Bottom of the lowest band, from local energies, in an oblique lattice with plane group p2

A particle in the infinite continuum has H = −∇² + V, where

V = −C₁ − 0.5 C₂
C₁ = cos x
C₂ = cos y

The coordinates are the phases bᵢ·r of the cell's reciprocal basis, so ∇² = ∂x² + 0.5∂x∂y + 1.5∂y², with energies in units of ħ²b₁²/2m. Reciprocal vectors G = (h, j) have integer entries, and |G|² = h² + 0.5hj + 1.5j². Bound the least energy E₀, which is measured from V's mean.

Bounds are rounded outwards (lower ones down, upper ones up). Percentages come from the printed numbers.

Term by term, V ≥ v = −(1×1 + 0.5×1) = −1.5. To improve on E₀ ≥ −1.5, write H = (∇ + ∇S)†·(∇ + ∇S) + ε, with S real and periodic. Here ε = V + ∇²S − |∇S|² is the local energy of exp(−S). The first term is nonnegative and annihilates exp(−S), so min ε ≤ E₀ ≤ max ε (Barta).

Build S from C₁ and C₂. Each symmetrized wave C below has −∇²C = tC, so its coefficient in ∇Cᵢ·∇Cⱼ is that in CᵢCⱼ times (tᵢ + tⱼ − t)/2.

wave | t | size at most
C₁ | 1 | 1
C₂ | 1.5 | 1
C₃ = cos(x − y) | 2 | 1
C₄ = cos(x + y) | 3 | 1
C₅ = cos 2x | 4 | 1
C₆ = cos 2y | 6 | 1

C₁² = 1/2 + (1/2) C₅, so |∇C₁|² = 1/2 − (1/2) C₅
C₁C₂ = (1/2) C₃ + (1/2) C₄, so ∇C₁·∇C₂ = (1/8) C₃ − (1/8) C₄
C₂² = 1/2 + (1/2) C₆, so |∇C₂|² = 3/4 − (3/4) C₆

For S = s₁C₁ + s₂C₂, ε has mean −0.5 s₁² − 0.75 s₂², and its terms include C₁ times −1 − s₁ and C₂ times −0.5 − 1.5 s₂.

The coefficients −1 and −1/3 would make ∇²S cancel V. Tuned for a term-by-term estimate, S = −0.42 C₁ − 0.33 C₂ gives
ε = −0.169875 − 0.58 C₁ − 0.005 C₂ − 0.03465 C₃ + 0.03465 C₄ + 0.0882 C₅ + 0.081675 C₆.
The waves add up to at most 0.8242 in size, so E₀ ≥ −0.995.

Tuned for the true minimum, S = −0.55 C₁ − 0.25 C₂ gives
ε = −0.198125 − 0.45 C₁ − 0.125 C₂ − 0.034375 C₃ + 0.034375 C₄ + 0.15125 C₅ + 0.046875 C₆.
Subdivision proves −0.646 ≤ ε ≤ 0.58 everywhere.

Since min ε is concave in S, it can be maximized numerically, and then proved by subdivision. The listed waves join S in order of their terms' sizes in the last ε above. The shortfall is measured from the upper end of −0.459167 ≤ E₀ ≤ −0.459166, which Ritz's method and a Schur complement give in 478 fully symmetric functions (the ground state is positive, so it has that symmetry).

waves in S | rounded coefficients of C₁, C₂ | E₀ ≥ | relative shortfall | time
C₁ and C₂ | −0.55, −0.25 | −0.646 | 41% | 30 ms
+ C₅, C₆ | −0.70, −0.31 | −0.543 | 18% | 47 ms
+ C₃, C₄ | −0.72, −0.31 | −0.503 | 9.5% | 59 ms
+ 6 more from the previous row's ε | −0.79, −0.32 | −0.474 | 3.2% | 80 ms
+ 12 more from the previous row's ε | −0.84, −0.32 | −0.4617 | 0.55% | 0.2 s
+ 24 more from the previous row's ε | −0.85, −0.32 | −0.45933 | 0.036% | 0.9 s

Add one wave to C₁ and C₂ and optimize again. C₃ with a rounded coefficient of −0.025 gives E₀ ≥ −0.599 (removing 25% of the shortfall), C₄ with 0.019 gives −0.599 (25%), C₅ with 0.038 gives −0.577 (37%) and C₆ with 0.013 gives −0.597 (26%).

Second-order perturbation theory gives −1²×(1/2)/1 − 0.5²×(1/2)/1.5 ≈ −0.5833, which is provably too low, by about 27% of |E₀|.